The mixture A₅B in a one-dimensional trap, with contact forces

Five bosons A of mass 1 and one particle B of mass 2 move in ℝ, each with p²/2m + ½mx² (ħ = ω = 1). A pair at distance r has V = 0.5δ(r) for AA and V = −δ(r) for AB. E is the ground-state energy.

Bounds, including those on the pairs' levels, are rounded outwards (lower ones down, upper ones up). The gap and percentages come from the printed numbers.

The total mass is 5 + 2 = 7. Post's identity makes H − 1/2 a sum of pair terms ½wp² + ½kr² + V, with k = mm′/7 and w = (m + m′)²/(7mm′). For gδ(r) the lowest level is η√(wk), where 2Γ(¾ − η/2)/Γ(¼ − η/2) = −γ and γ = g/(w³k)^¼.
pair | number | k | w | √(wk) | γ | η | level ≥
AA | 10 | 1/7 | 4/7 | 0.2857 | 1.2374 | 0.9503 | 0.2715
AB | 5 | 2/7 | 9/14 | 0.4286 | −1.90516 | −1.7521 | −0.7510
So E ≥ 0.5 + 10 × 0.2715 − 5 × 0.7510 = −0.5400.

The internal kinetic energy of A₅ can be reshared, since any normalized mix of pᵢ − P/N, pⱼ − P′/N′ and two species' relative momentum is conjugate to r, with P and P′ their total momenta. A share s from N bosons of total mass M gives like pairs w = 4s/M, and n unlike pairs √w = Σ√(s(N − 1)²/Mn) + √((M + M′)²/7MM′n). A gives 0.28 (was 5/7) to AA and 0.72 (was 2/7) to AB (9 ms to optimize).
pair | w, rounded down | √(wk) | γ | η | level ≥
AA | 0.28 × 4/5 ≥ 0.22400 | 0.17889 | 2.4978 | 1.14312 | 0.2044
AB | [√(0.72 × 16/25) + √(7/50)]² ≥ 1.1087 | 0.5628 | −1.2659 | −0.6836 | −0.3848
Now E ≥ 0.5 + 10 × 0.2044 − 5 × 0.3848 = 0.6200.

From above take exp(−½Σar²), with a = 0.078 for AA and 0.58 for AB. A pair has ⟨r²⟩ = (1/2)R and ⟨δ⟩ = 1/√(πR), where R is its resistance in a network of conductances a. Modes within A have stiffness 5 × 0.078 + 1 × 0.58 = 0.97. Energies are rounded up.
pair | R | (1/4)a(1/m + 1/m′) | (1/4)kR | ⟨V⟩ | all such pairs
AA | 2/0.97 ≈ 2.062 | 0.0390 | 0.0737 | 0.1965 | 3.0920
AB | (4/5)/0.97 + 1/2.900 ≈ 1.1696 | 0.2175 | 0.0836 | −0.5216 | −1.1025
With the centre of mass, E ≤ 2.4895.

So 0.6200 ≤ E ≤ 2.4895. The gap 1.8695 is 41% of the trial state's Σ|⟨V⟩| = 4.57, and resharing closed 38% of Post's. Gaussians of the unrounded widths overshoot the reshared levels by totals of 0.9296 for AA and 0.9189 for AB, leaving 0.0210 for the trial state's extra kinetic energy and rounding. Attraction wins, as E is below the free 3.

Changing only AB gives:
V for AB | A's share to AB | Post | reshared | upper
δ(r) | 0.34 | 5.509 | 5.515 | 6.638
−0.5δ(r) | 0.53 | 2.599 | 2.769 | 3.711
−2δ(r) | 0.91 | −12.304 | −5.750 | −0.575